Barta bounds for the 2sσ level of AlN¹⁹⁺ at R = 0.8

An electron in ℝ³ has H = −½Δ − 13/r_A − 7/r_B in atomic units, with A and B fixed 0.8 apart. With ξ = (r_A+r_B)/0.8 and η = (r_B−r_A)/0.8, 2sσ is f(ξ)g(η), where f has one node and g has no node. We enclose its energy E without any integral.

Bounds are rounded outwards (lower ones down, upper ones up). Gaps come from the printed bounds.

For E = −(25/8)p², 2r_Ar_B(H−E) acts on fg as the sum of
X = −(ξ²−1)∂² − 2ξ∂ + p²(ξ²−1) − 16ξ and Y = −(1−η²)∂² + 2η∂ + p²(1−η²) − 4.8η.
X's second eigenvalue α and Y's lowest β grow with p and cancel at 2sσ, so α + β ≥ 0 at some p proves E ≥ −(25/8)p². Barta's inequality, applied between the nodes, keeps them within the ranges of Xf/f and Yg/g for trial functions with the right numbers of nodes. These ratios have poles unless Xf and Yg vanish at the nodes.

From below, take p = 3.01, t = (ξ−1)/(ξ+1) in [0,1), and f = (ξ+1)^(1.66) e^(−3.01ξ)h(t). Then Xf/f has the term (6.02×2.66 − 16)ξ ≥ 0.0132, and the rest is −11.6532 − 2.7556t − [t(1−t)²h″ + (1 − 10.72t − 2.32t²)h′]/h. Put h = (t−0.092)exp(∫v dt) with v ≈ 0.0387, which makes Xf vanish at 0.092. That makes the rest
−0.8224 + 0.1260t + 0.0154t² − 0.0015t³,
which runs from −0.8224 at t = 0 to −0.6825 at 1. Adding the ξ term's 0.0132, α ≥ −0.810.
Put g = exp(∫v dη) with v = 2.43 + 0.48η. Then Yg/g = 9.0601 − 4.8η − 9.0601η² − (1−η²)(6.3849 + 2.3328η + 0.2304η²) + 2η(2.43 + 0.48η)
= 2.6752 − 2.2728η − 1.9456η² + 2.3328η³ + 0.2304η⁴,
whose turning and end values are 0.9000 at η = −1, 3.1363 at −0.36, 0.8904 at 0.85 and 1.0200 at 1. So β ≥ 0.890, α + β ≥ 0.08, and E ≥ −(25/8)(3.01)² ≥ −28.32. Here and below, coefficients are shown rounded, but each step and value uses the exact ones.

From above, take p = 2.98, and f = (ξ+1)^(1.68) e^(−2.98ξ)h(t). Then Xf/f has the term (5.96×2.68 − 16)ξ ≤ −0.0272, and the rest is −11.6928 − 2.8224t − [t(1−t)²h″ + (1 − 10.56t − 2.36t²)h′]/h. Put h = (t−0.093)exp(∫v dt) with v ≈ 0.0163, which makes Xf vanish at 0.093. That makes the rest
−0.9564 − 0.2286t + 0.0064t² − 0.0003t³,
which runs from −0.9564 at t = 0 to −1.1789 at 1. Adding the ξ term's −0.0272, α ≤ −0.983.
Put g = exp(∫v dη) with v = 2.83 + 0.05η. Then Yg/g = 8.8804 − 4.8η − 8.8804η² − (1−η²)(8.0589 + 0.283η + 0.0025η²) + 2η(2.83 + 0.05η)
= 0.8215 + 0.577η − 0.724η² + 0.283η³ + 0.0025η⁴,
whose turning and end values are −0.7600 at η = −1, 0.9688 at 0.64 and 0.9600 at 1. So β ≤ 0.969, α + β ≤ −0.014, and E ≤ −(25/8)(2.98)² ≤ −27.75.

At p = 3.01, α's floor −0.810 becomes −10.46 with the node 0.092 at 0.082 and −2.56 with the node 0.092 at 0.102. At p = 3.01, β's floor 0.890 becomes −3.84 without the coefficient 2.43 and −0.06 without the coefficient 0.48. Without (ξ+1)^(1.66), Xf/f would fall like −9.98ξ and give no bound.

Tuning p, the nodes and the polynomials in the two exponents, of the listed degrees in t and η, gives these bounds on E. It starts from a fit to the finite-difference results below. The slack is how far the floors lie under α and β at the true p.
degrees | lower | upper | gap/(−E) | slack under α, β | time
1, 0 | −42.9 | −17.6 | 91% | 0.0002, 6 | 80 ms
1, 1 | −30.1 | −27.8 | 8.2% | 0.0002, 1 | 80 ms
2, 2 | −28.11 | −27.88 | 0.82% | 7×10⁻⁶, 0.1 | 90 ms
2, 3 | −27.922 | −27.888 | 0.12% | 7×10⁻⁶, 0.02 | 0.1 s
3, 4 | −27.8948 | −27.8892 | 0.020% | <10⁻⁶, 0.003 | 0.1 s
4, 6 | −27.89010 | −27.88979 | 0.0011% | <10⁻⁶, 0.0001 | 0.2 s
5, 8 | −27.889890 | −27.889866 | 8.6×10⁻⁵% | <10⁻⁶, 7×10⁻⁶ | 0.2 s

Finite differences, uncertified, give E ≈ −27.8899 and α = −β ≈ −0.9740, with f vanishing at t ≈ 0.093. At degree 2, the best Yg/g touches its floor at −1.00 (weight 0.07) and 0.85 (weight 0.93), the weights being the Lagrange multipliers of the search for the highest floor. As a distribution these have ⟨η⟩ = 0.72 and ⟨η²⟩ = 0.74, against the true 0.83 and 0.71.